7 to 27 fermions held together by a power-law potential in one dimension

N identical fermions move in the one-dimensional continuum at zero total momentum, with H = Σpᵢ²/2m + Σv(rᵢⱼ) over all pairs and v(r) = r^(5/2). Units are ħ = m = 1. They have four spin states. Bound the bottom E of the spectrum when these hold 2 + 2 + 2 + 1, 3 + 3 + 2 + 2, 4 + 4 + 4 + 3 or 7 + 7 + 7 + 6 particles.

Bounds are rounded outwards (lower ones down, upper ones up), with each boson energy in the summary rounded up. Gaps come from the printed numbers.

Pairs. At zero total momentum H is the sum over pairs of ap² + v with a = 2/N (Hall–Post), so an even pair is above that operator's lowest even level, and an odd pair above its lowest odd one. Even pairs outnumber odd ones by at most Σ(column − row) over the Young diagram whose columns are the spin populations.
Stars. H is also half the sum, over each choice of a central particle, of the others moving independently around it in ap² + v with a = 1/(N − 1) (Lévy-Leblond). They must fill its levels by Pauli's rule. Let Fₙ be the sum of the lowest n, and F′ₙ the same for particles that must vanish at the centre, which see each odd level twice. A spin state with n particles then contributes [(N − n)Fₙ + nF′ₙ₋₁]/2.
Upper bounds come from determinants of oscillator orbitals, the lowest being exp(−r²/2s). With Q quanta, their internal kinetic energy is (Q + (1/2)(N − 1))/2s, and their potential energy is a sum of Talmi integrals Iₖ, the means of v in the densities r²ᵏ exp(−r²/2s). As v is convex in r², any tangent α + λr² lies below it, and that solvable problem bounds E from the same side (envelope theory).

N = 2 + 2 + 2 + 1. At a = 2/7 the even and odd levels are at least 0.502 and 1.616. The diagram gives 6, so on average at least 7.5 of the 21 pairs are odd, and E ≥ 13.5 × 0.502 + 7.5 × 1.616 ≥ 18.89. At a = 1/6 the lowest states are at or above 0.372, 1.198 and 2.116, so E ≥ 7.5 F₂ + 3 F′₁ + 3 F₁ = 7.5 × 1.570 + 3 × 1.198 + 3 × 0.372 ≥ 16.48. The determinant has Q = 3 and ⟨H⟩ = 3/s + (51/4)I₀ + 6I₁ + (9/4)I₂. At s = 0.24, I₀, I₁, … ≈ 0.2072, 0.7251, 1.329, so ⟨H⟩ ≈ 12.500 + 9.983 and E ≤ 22.49. The tangent at r = 0.721 has α ≈ −0.11035 and λ ≈ 1.0614, so E ≥ 21α + 6√(14λ) ≥ 20.81.

N = 3 + 3 + 2 + 2. At a = 1/5 the even and odd levels are at least 0.412 and 1.325. The diagram gives 5, so at least 20 of the 45 pairs are odd, and E ≥ 25 × 0.412 + 20 × 1.325 ≥ 36.80. At a = 1/9 the lowest states are at or above 0.297, 0.956, 1.689 and 2.452, so E ≥ 7 F₃ + 3 F′₂ + 8 F₂ + 2 F′₁ = 7 × 2.942 + 3 × 1.912 + 8 × 1.253 + 2 × 0.956 ≥ 38.26. The determinant has Q = 8 and ⟨H⟩ = 6.25/s + (1409/64)I₀ + (253/16)I₁ − (33/32)I₂ + (105/16)I₃ + (105/64)I₄. At s = 0.198, I₀, I₁, … ≈ 0.1629, 0.5701, 1.045, 1.568, 2.128, so ⟨H⟩ ≈ 31.57 + 25.30 and E ≤ 56.87. The tangent at r = 0.771 has α ≈ −0.13049 and λ ≈ 1.0976, so E ≥ 45α + 12.5√(20λ) ≥ 52.69.

N = 4 + 4 + 4 + 3. At a = 2/15 the even and odd levels are at least 0.329 and 1.058. The diagram gives 0, so on average at least 52.5 of the 105 pairs are odd, and E ≥ 52.5 × 0.329 + 52.5 × 1.058 ≥ 72.8. At a = 1/14 the lowest states are at or above 0.232, 0.748, 1.321, 1.918 and 2.537, so E ≥ 16.5 F₄ + 6 F′₃ + 6 F₃ + 1.5 F′₂ = 16.5 × 4.219 + 6 × 3.414 + 6 × 2.301 + 1.5 × 1.496 ≥ 106.1. The determinant has Q = 21 and ⟨H⟩ ≈ 14/s + 705.0 s^(5/4). At s = 0.159, ⟨H⟩ ≈ 88.1 + 70.8 and E ≤ 158.9. The tangent at r = 0.827 has α ≈ −0.15549 and λ ≈ 1.1367, so E ≥ 105α + 28√(30λ) ≥ 147.1.

N = 7 + 7 + 7 + 6. At a = 2/27 the even and odd levels are at least 0.2375 and 0.7636. The diagram gives −39, so at least 195 of the 351 pairs are odd, and E ≥ 156 × 0.2375 + 195 × 0.7636 ≥ 185.9. At a = 1/26 the lowest states are at or above 0.1650, 0.5305, 0.9371, 1.3604, 1.7987, 2.2475, 2.7059 and 3.1720, so E ≥ 30 F₇ + 10.5 F′₆ + 10.5 F₆ + 3 F′₅ = 30 × 9.7451 + 10.5 × 8.2768 + 10.5 × 7.0392 + 3 × 6.0293 ≥ 471.2. The determinant has Q = 78 and ⟨H⟩ ≈ 45.5/s + 4757 s^(5/4). At s = 0.115, ⟨H⟩ ≈ 395.7 + 318.6 and E ≤ 714.3. The tangent at r = 0.932 has α ≈ −0.2096 and λ ≈ 1.207, so E ≥ 351α + 91√(54λ) ≥ 661.0.

Summary. The first bound puts every pair in the even level. The gap is between the best lower bound and the upper one, relative to the trial state's kinetic energy.
N | no Pauli rule | parity | stars | envelope | upper bound | gap
2 + 2 + 2 + 1 | 10.54 | 18.89 | 16.48 | 20.81 | 22.49 | 13% (envelope)
3 + 3 + 2 + 2 | 18.54 | 36.80 | 38.26 | 52.69 | 56.87 | 13% (envelope)
4 + 4 + 4 + 3 | 34.5 | 72.8 | 106.1 | 147.1 | 158.9 | 13% (envelope)
7 + 7 + 7 + 6 | 83.3 | 185.9 | 471.2 | 661.0 | 714.3 | 13% (envelope)
Subtracting the energy of a Gaussian state of as many bosons proves that antisymmetry costs at least 20.81 − 10.58 = 10.23 for N = 7, 52.69 − 18.59 = 34.10 for N = 10, 147.1 − 34.7 = 112.4 for N = 15 and 661.0 − 83.5 = 577.5 for N = 27.